H in a cavity of radius 5 and in an electric field of 0.08, m = 1: a lower bound from the local energy, built term by term

An electron moves at distance r from a nucleus of charge 1 fixed at the origin. An electric field of 0.08 is parallel to z. A hard wall confines it to r ≤ 5. E is the lowest level with angular momentum 1 about the z axis. In atomic units
  H = −∇²/2 + V, with V = 2z/25 − 1/r.
A large variational calculation gives E ≈ −0.022780 (computed). The task is to prove a lower bound without a basis set.

The configurations are |z| ≤ r with r ≤ 5. The lowest state is unique and has no nodes beyond those that its symmetry forces, so it is χ times a function of r and z, where χ = x + iy. As ∇²χ = 0, ∇²(χf) = χΔf, where Δf = ∇²f + 2∇χ·∇f/χ. Then
  |∇r|² = 1, |∇z|² = 1, ∇r·∇z = z/r, Δr = 4/r, Δz = 0.

The local energy of φ = χ exp(−S) is
  W = Hφ/φ = V + ΔS/2 − |∇S|²/2.
For any state ψ of this form, integration by parts gives ⟨ψ|H − W|ψ⟩ = ∫|∇ψ − ψ∇φ/φ|²/2 ≥ 0, so E ≥ inf W (Barta's inequality). Here S must be finite inside the region. It may have cusps, but no kink across a surface, which would add a delta function to W. W is concave in the coefficients of S, so optimizing them is a convex problem with one constraint for each configuration, and only a few constraints are active. Adding a multiple of f to S changes W at the rate Δf/2 − ∇S·∇f. It can raise the best bound by at most its coefficient times the sum of these rates, weighted by the active constraints' Lagrange multipliers. Limits are for ε → 0⁺. Where W diverges, the constraint is that its leading coefficient is not negative, and the rates are those of that coefficient. The rates use the printed coefficients. Multipliers and optimized values are only computed. The multipliers add up to 1, apart from those where W diverges, and negligible ones are left out. “Proved” means that W ≥ the bound, with its denominators cleared, was verified rigorously for all configurations by Bernstein subdivision. Proved bounds are rounded down, and the gaps and their percentages come from the bounds and E as printed.

Start with S = αr + βz + γ ln(5 − r), for which
  W = (2α − 1)/r − β²/2 + 2z/25 − 2γ/(r(5 − r)) − γ/(2(5 − r)²) − (α − γ/(5 − r))²/2 − βz(α − γ/(5 − r))/r.
With γ = −0.9, β = 0.263 and α = 0.375, E ≥ −0.071 is proved, which leaves a gap of 0.048 to the computed E.
At the optimum, the active constraints are:
  (1) r = 3.18, z = −3.18 (along −z): multiplier 0.67
  (2) r = 1.37, z = 1.37 (along +z): multiplier 0.25
  (3) r = 4.5, z = 4.5 (along +z): multiplier 0.08
Constraint (1) lies on z = −r, where
  W = (2α − 1)/r − 2r/25 − 2γ/(r(5 − r)) − γ/(2(5 − r)²) − (α − β − γ/(5 − r))²/2.

Each new term comes from a scan of simple ones, with constants sized from the variational wave function. Every candidate in turn is added, with all the coefficients roughly optimized, and one is picked by how much of the gap it closes, with a penalty for a long Δf. The other candidates shown are sampled afterwards, favouring those that gain, but leaving out any that beat it or nearly tie. Pairs of the candidates shown are tried too, though some may be skipped. A pair is kept only if it looks clearly better than those tried that include the term picked and have no tiny coefficient. The search also tries dropping a term that it added earlier, or changing any constant in it. These tries are reported only when they are adopted.

Round 1. About 40 candidates are tried for a term δf, including these:
  f = z²/r, Δf = 2/r − 6z²/r³.
  f = ln(1 + r), Δf = 4/(r(1 + r)) − 1/(1 + r)².
  f = z³, Δf = 6z.
  f = z³/(1 + r)², Δf = 6z/(1 + r)² − 20z³/(r(1 + r)³) + 6z³/(1 + r)⁴.
  f = r² − z², Δf = 8.
With all the coefficients optimized again:
  f | rates at (1), (2), (3) | weighted sum | best δ | bound
  z²/r | −1.2, −2.3, −2.9 | −1.6 | −0.018 | −0.054
  ln(1 + r) | −0.023, 0.15, −0.38 | −0.0083 | no gain (meaning under about 1% of what is left to gain)
  z³ | 8.9, −0.88, −130 | −4.7 | −0.00071 | −0.068
  z³/(1 + r)² | 1.04, −0.980, −2.70 | 0.24 | 0.011 | −0.068
  r² − z² | 4, 4, 4 | 4 | 0.0081 | −0.053
Keep r² − z², so that S = αr + βz + γ ln(5 − r) + δ(r² − z²).
With δ = 0.008, γ = −0.95, β = 0.24 and α = 0.33, E ≥ −0.054 is proved, which leaves a gap of 0.031.
At the optimum, the active constraints are:
  (1) r = 3.24, z = −1.62 (at 120° to +z): multiplier 0.85
  (2) r = 0.8, z = 0.8 (along +z): multiplier 0.13
  (3) r = 4.7, z = 4.2 (at 27° to +z): multiplier 0.02
Constraint (2) lies on z = r, where
  W = (2α − 1)/r + 4δ + 2r/25 − 2γ/(r(5 − r)) − γ/(2(5 − r)²) − (α + β − γ/(5 − r))²/2.

Round 2. About 35 candidates are tried for a term ηf, including these:
  f = r³z, Δf = 24rz.
  f = 1/(2 + r + z), Δf = −8/(r(2 + r + z)³).
  f = 1/(1 + r − z), Δf = −4/(r(1 + r − z)³).
  f = z³/r², Δf = 6z/r² − 14z³/r⁴.
  f = z², Δf = 2.
With all the coefficients optimized again:
  f | rates at (1), (2), (3) | weighted sum | best η | bound
  r³z | −16, 6.0, −1100 | −35 | −0.00034 | −0.046
  1/(2 + r + z) | 0.019, 0.016, 0.059 | 0.019 | 0.088 | −0.051
  1/(1 + r − z) | 0.026, −2.5, 0.035 | −0.30 | −0.061 | −0.048
  z³/r² | −0.24, −5.8, −3.2 | −1.0 | −0.0069 | −0.048
  z² | 0.37, −0.27, −27 | −0.26 | −0.0029 | −0.053
Keep r³z, so that S = αr + βz + γ ln(5 − r) + δ(r² − z²) + ηr³z.
With η = −0.0003, δ = 0.005, γ = −0.997, β = 0.24 and α = 0.332, E ≥ −0.047 is proved, which leaves a gap of 0.024.
At the optimum, the active constraints are:
  (1) r = 3.51, z = −1.84 (at 122° to +z): multiplier 0.7297
  (2) r = 1.08, z = 1.08 (along +z): multiplier 0.27
  (3) r = 4.951, z = 3.6 (at 43° to +z): multiplier 0.0003

Round 3. About 35 candidates are tried for a term ζf, including these:
  f = 1/(5 + r + z), Δf = −20/(r(5 + r + z)³).
  f = z/(1 + r), Δf = 2z/(1 + r)³ − 6z/(r(1 + r)²).
  f = z/(3 + r)², Δf = 6z/(3 + r)⁴ − 12z/(r(3 + r)³).
  f = 1/(3 + r − z), Δf = −12/(r(3 + r − z)³).
  f = z³/(1 + r)².
  f = r², Δf = 10.
  f = z³.
With all the coefficients optimized again:
  f | rates at (1), (2), (3) | weighted sum | best ζ | bound
  1/(5 + r + z) | 0.0043, 0.0070, 0.19 | 0.0051 | 1.3 | −0.0410
  z/(1 + r) | 0.042, −0.76, −0.48 | −0.17 | −0.12 | −0.0312
  z/(3 + r)² | 0.0032, −0.10, 0.051 | −0.025 | −0.72 | −0.0309
  1/(3 + r − z) | 0.015, −0.21, 0.28 | −0.046 | −0.40 | −0.0346
  z³/(1 + r)² | −0.095, −0.78, −7.5 | −0.28 | −0.016 | −0.0426
  r² | −1.5, 3.2, −200 | −0.29 | −0.012 | −0.0437
  z³ | −2.4, 0.35, −580 | −1.8 | −0.00074 | −0.0448
Keep z/(3 + r)², so that S = αr + βz + γ ln(5 − r) + δ(r² − z²) + ηr³z + ζz/(3 + r)².
With ζ = −0.7, η = −0.00074, δ = 0.006, γ = −0.999, β = 0.27 and α = 0.303, E ≥ −0.0312 is proved, which leaves a gap of 0.0084.
At the optimum, the active constraints are:
  (1) r = 2.73, z = −0.74 (at 106° to +z): multiplier 0.987
  (2) r = 4.84, z = −4.09 (at 148° to +z): multiplier 0.006
  (3) r = 1.3, z = 1.3 (along +z): multiplier 0.005
  (4) r = 0.3, z = −0.3 (along −z): multiplier 0.002

Round 4. About 30 candidates are tried for a term κf, including these:
  f = 1/(5 + r + z).
  f = z²/(10 + r)², Δf = 2/(10 + r)² − 16z²/(r(10 + r)³) + 6z²/(10 + r)⁴.
  f = r²/(10 + r), Δf = 10/(10 + r) − 8r/(10 + r)² + 2r²/(10 + r)³.
  f = z².
With all the coefficients optimized again:
  f | rates at (1), (2), (3), (4) | weighted sum | best κ | bound
  1/(5 + r + z) | 0.0046, 0.022, 0.011, −0.27 | 0.0042 | 0.66 | −0.0292
  z²/(10 + r)² | 0.0061, −0.14, −0.014, 0.0056 | 0.0051 | 0.40 | −0.0295
  r²/(10 + r) | 0.055, −3.4, 0.22, 0.46 | 0.036 | 0.051 | −0.0296
  z² | 1.0, −44, −1.1, 0.82 | 0.72 | 0.0037 | −0.0289
Keep z², so that S = αr + βz + γ ln(5 − r) + δ(r² − z²) + ηr³z + ζz/(3 + r)² + κz².
With κ = 0.004, ζ = −1, η = −0.00067, δ = 0.0055, γ = −1, β = 0.286 and α = 0.312, E ≥ −0.0291 is proved, which leaves a gap of 0.0063.
At the optimum, the active constraints are:
  (1) r = 3.24, z = −1.32 (at 114° to +z): multiplier 0.796
  (2) r = 1.85, z = 1.85 (along +z): multiplier 0.16
  (3) r = 0.5, z = −0.5 (along −z): multiplier 0.04
  (4) r = 4.78, z = −4.78 (along −z): multiplier 0.004
  (5) r = 5 − ε, z = ε (at the wall, at 90° to +z): ε²W → −γ²/2 − γ/2, multiplier 0.096

Round 5. Try other constants in the term z/(3 + r)², written as z/(k + r)²:
  k = 0.5: −0.0393
  k = 1: −0.0354
  k = 10: −0.0263
  k = 20: −0.0266
Keep k = 10, so that S = αr + βz + γ ln(5 − r) + δ(r² − z²) + ηr³z + ζz/(10 + r)² + κz².
With κ = 0.008, ζ = −16, η = −0.00072, δ = 0.0084, γ = −0.999, β = 0.3624 and α = 0.3002, E ≥ −0.0264 is proved, which leaves a gap of 0.0036.
At the optimum, the active constraints are:
  (1) r = 3.22, z = −0.86 (at 105° to +z): multiplier 0.725
  (2) r = 2.25, z = −2.25 (along −z): multiplier 0.16
  (3) r = 2, z = 2 (along +z): multiplier 0.11
  (4) r = 4.84, z = −4.84 (along −z): multiplier 0.005
  (5) r = ε, z = ε (at the origin, along +z): εW → 2α − 2γ/5 − 1, multiplier 0.058

Round 6. About 25 candidates are tried for a term νf, including these:
  f = z²/(1 + r)², Δf = 2/(1 + r)² − 16z²/(r(1 + r)³) + 6z²/(1 + r)⁴.
  f = 1/(3 + r − z).
  f = z³/(3 + r)², Δf = 6z/(3 + r)² − 20z³/(r(3 + r)³) + 6z³/(3 + r)⁴.
  f = z²/(3 + r)², Δf = 2/(3 + r)² − 16z²/(r(3 + r)³) + 6z²/(3 + r)⁴.
  f = ln(1 + r).
With all the coefficients optimized again:
  f | rates at (1), (2), (3), (4), (5) | weighted sum | best ν | bound
  z²/(1 + r)² | 0.056, −0.35, −0.47, −0.43, 0 | −0.069 | −0.017 | −0.0257
  1/(3 + r − z) | 0.012, 0.0092, −0.11, 0.082, −0.22 | −0.014 | −0.31 | −0.0241
  z³/(3 + r)² | −0.064, 0.23, −0.37, 4.6, 0 | −0.027 | no gain
  z²/(3 + r)² | 0.025, −0.11, −0.16, −0.44, 0 | −0.019 | −0.058 | −0.0257
  ln(1 + r) | −0.084, 0.092, −0.032, −1.1, 2 | 0.061 | 0.018 | −0.0256
Keep 1/(3 + r − z), so that S = αr + βz + γ ln(5 − r) + δ(r² − z²) + ηr³z + ζz/(10 + r)² + κz² + ν/(3 + r − z).
With ν = −0.3, κ = 0.013, ζ = −11.2, η = −0.000632, δ = 0.01164, γ = −0.999, β = 0.3422 and α = 0.2715, E ≥ −0.02411 is proved, which leaves a gap of 0.0013.

In all, S = 0.2715r + 0.3422z − 0.999 ln(5 − r) + 0.01164(r² − z²) − 0.000632r³z − 11.2z/(10 + r)² + 0.013z² − 0.3/(3 + r − z)
gives E ≥ −0.02411. The gap is 2.8% of the first one. Optimized, all the terms give −0.02409, and leaving out one that was added earlier would give:
  without r² − z²: −0.0329
  without r³z: −0.043
  without z/(10 + r)²: −0.0290
  without z²: −0.0305